The order of levels in a quadratic-plus-quartic potential in three dimensions

(a) A particle in three dimensions has H = −∇² + V with V = r⁴ + r²/2 (ħ²/2m = 1). Let E(n, ℓ) be the level with n radial nodes and angular momentum ℓ ≥ 0. Place E(1, 0) among the nodeless levels E(0, ℓ).
(b) Place E(1, 1) among the nodeless levels E(0, ℓ). The rest is as in (a).

Bounds are rounded outwards (lower ones down, upper ones up). Percentages come from the rounded numbers as printed.

(a) Sector ℓ = 0. Here ∇²ψ = ψ″ + 2ψ′/r, with weight r². The harmonic potential V₀ = 4r² has levels eₙ = 2(4n + 3). Since
  V − V₀ + 49/16 = r⁴ − 7r²/2 + 49/16 = (r² − 7/4)² ≥ 0
min–max gives E(1, 0) ≥ 14 − 49/16 = 175/16.

Take φ = e^(−9r²/8) and the orthogonal χ = (r² − 2/3)φ. Matrix elements are taken as (g, Hh) = ∫(g′h′ + Vgh). Averaging over the normalized φ², ⟨rⁿ⁺²⟩/⟨rⁿ⟩ = 2(n + 3)/9, so ⟨r²⟩ = 2/3, ⟨r⁴⟩ = 20/27, ⟨r⁶⟩ = 280/243 and ⟨r⁸⟩ = 560/243. Then
  (φ, Hφ) = ⟨r⁴ + 89r²/16⟩ = 20/27 + 89/24 = 961/216
  (φ, Hχ) = ⟨r⁶ + 235r⁴/48 − 197r²/24⟩ = 280/243 + 1175/324 − 197/36 = −337/486
  (χ, Hχ) = ⟨r⁸ + 203r⁶/48 − 575r⁴/36 + 449r²/36⟩ = 560/243 + 7105/1458 − 2875/243 + 449/54 = 2669/729
  ‖χ‖² = ⟨r⁴ − 4r²/3 + 4/9⟩ = 20/27 − 8/9 + 4/9 = 8/27
The Ritz values solve (E − 961/216)(E − 2669/216) = 113569/69984, so E(0, 0) ≤ 605/72 − √((427/108)² + 113569/69984) < 4.25 and E(1, 0) ≤ 605/72 + √((427/108)² + 113569/69984) < 12.56.

Sector ℓ = 1, where ψ = rf(r) times a harmonic and the weight is r⁴. The state f = e^(−ar²/2) has ⟨rⁿ⁺²⟩/⟨rⁿ⟩ = (n + 5)/(2a), and kinetic energy 5a/2. So ⟨H⟩ = 5a/2 + 35/(4a²) + 5/(4a), which has a minimum near a = 2.00, and a = 2 gives E(0, 1) ≤ 5 + 35/16 + 5/8 = 125/16 < 7.82.

Sector ℓ = 3, where ψ = r³f(r) times a harmonic and the weight is r⁸. Here H ≥ inf U with U = V + div W − W² and div W = W′ + 8W/r. For W = 2r,
  div W = 18 and W² = 4r²
  U = r⁴ − 7r²/2 + 18
  U − 119/8 = r⁴ − 7r²/2 + 25/8 = (r² − 7/4)² + 1/16 ≥ 0
so E(0, 3) ≥ 119/8 > 14.87.

So E(0, 1) < E(1, 0) < E(0, 3), with 10.93 ≤ E(1, 0) ≤ 12.56, a width of 20% of its numerical height above E(0, 0). These bounds don't place E(0, 2). Numerically (uncertified), E(1, 0) ≈ 12.412, E(0, 0) ≈ 4.237, E(0, 1) ≈ 7.759, E(0, 2) ≈ 11.680 and E(0, 3) ≈ 15.931.

(b) Sector ℓ = 1. Writing ψ = rYf(r), with Y a spherical harmonic, makes f a radial function in 5 dimensions, with ∇²f = f″ + 4f′/r and weight r⁴. The harmonic potential V₀ = 4r² has levels eₙ = 2(4n + 5). Since
  V − V₀ + 49/16 = r⁴ − 7r²/2 + 49/16 = (r² − 7/4)² ≥ 0
min–max gives E(1, 1) ≥ 18 − 49/16 = 239/16.

Take φ = r^(1/4) e^(−5r²/4) and the orthogonal χ = (r² − 11/10)φ. Averaging over the normalized φ², ⟨rⁿ⁺²⟩/⟨rⁿ⟩ = (2n + 11)/10, so ⟨1/r²⟩ = 10/7, ⟨r²⟩ = 11/10, ⟨r⁴⟩ = 33/20, ⟨r⁶⟩ = 627/200 and ⟨r⁸⟩ = 14421/2000. Then
  (φ, Hφ) = ⟨r⁴ + 27r²/4 − 5/4 + 1/(16r²)⟩ = 33/20 + 297/40 − 5/4 + 5/56 = 277/35
  (φ, Hχ) = ⟨r⁶ + 113r⁴/20 − 547r²/40 + 31/16 − 11/(160r²)⟩ = 627/200 + 3729/400 − 6017/400 + 31/16 − 11/112 = −261/350
  (χ, Hχ) = ⟨r⁸ + 91r⁶/20 − 2489r⁴/100 + 1349r²/50 − 11/4 + 121/(1600r²)⟩ = 14421/2000 + 57057/4000 − 82137/2000 + 14839/500 − 11/4 + 121/1120 = 6512/875
  ‖χ‖² = ⟨r⁴ − 11r²/5 + 121/100⟩ = 33/20 − 121/50 + 121/100 = 11/25
The Ritz values solve (E − 277/35)(E − 592/35) = 68121/53900, so E(0, 1) ≤ 869/70 − √((9/2)² + 68121/53900) < 7.78 and E(1, 1) ≤ 869/70 + √((9/2)² + 68121/53900) < 17.06.

Sector ℓ = 2, where ψ = r²f(r) times a harmonic and the weight is r⁶. The state f = e^(−ar²/2) has ⟨rⁿ⁺²⟩/⟨rⁿ⟩ = (n + 7)/(2a), and kinetic energy 7a/2. So ⟨H⟩ = 7a/2 + 63/(4a²) + 7/(4a), which has a minimum near a = 2.16, and a = 2 gives E(0, 2) ≤ 7 + 63/16 + 7/8 = 189/16 < 11.82.

Sector ℓ = 4, where ψ = r⁴f(r) times a harmonic and the weight is r¹⁰. Here H ≥ inf U with U = V + div W − W² and div W = W′ + 10W/r. For W = 5r/2,
  div W = 55/2 and W² = 25r²/4
  U = r⁴ − 23r²/4 + 55/2
  U − 96/5 = r⁴ − 23r²/4 + 83/10 = (r² − 23/8)² + 11/320 ≥ 0
so E(0, 4) ≥ 96/5 = 19.2.

So E(0, 2) < E(1, 1) < E(0, 4), with 14.93 ≤ E(1, 1) ≤ 17.06, a width of 23% of its numerical height above E(0, 1). These bounds don't place E(0, 3). Numerically (uncertified), E(1, 1) ≈ 16.960, E(0, 1) ≈ 7.759, E(0, 2) ≈ 11.680, E(0, 3) ≈ 15.931 and E(0, 4) ≈ 20.466.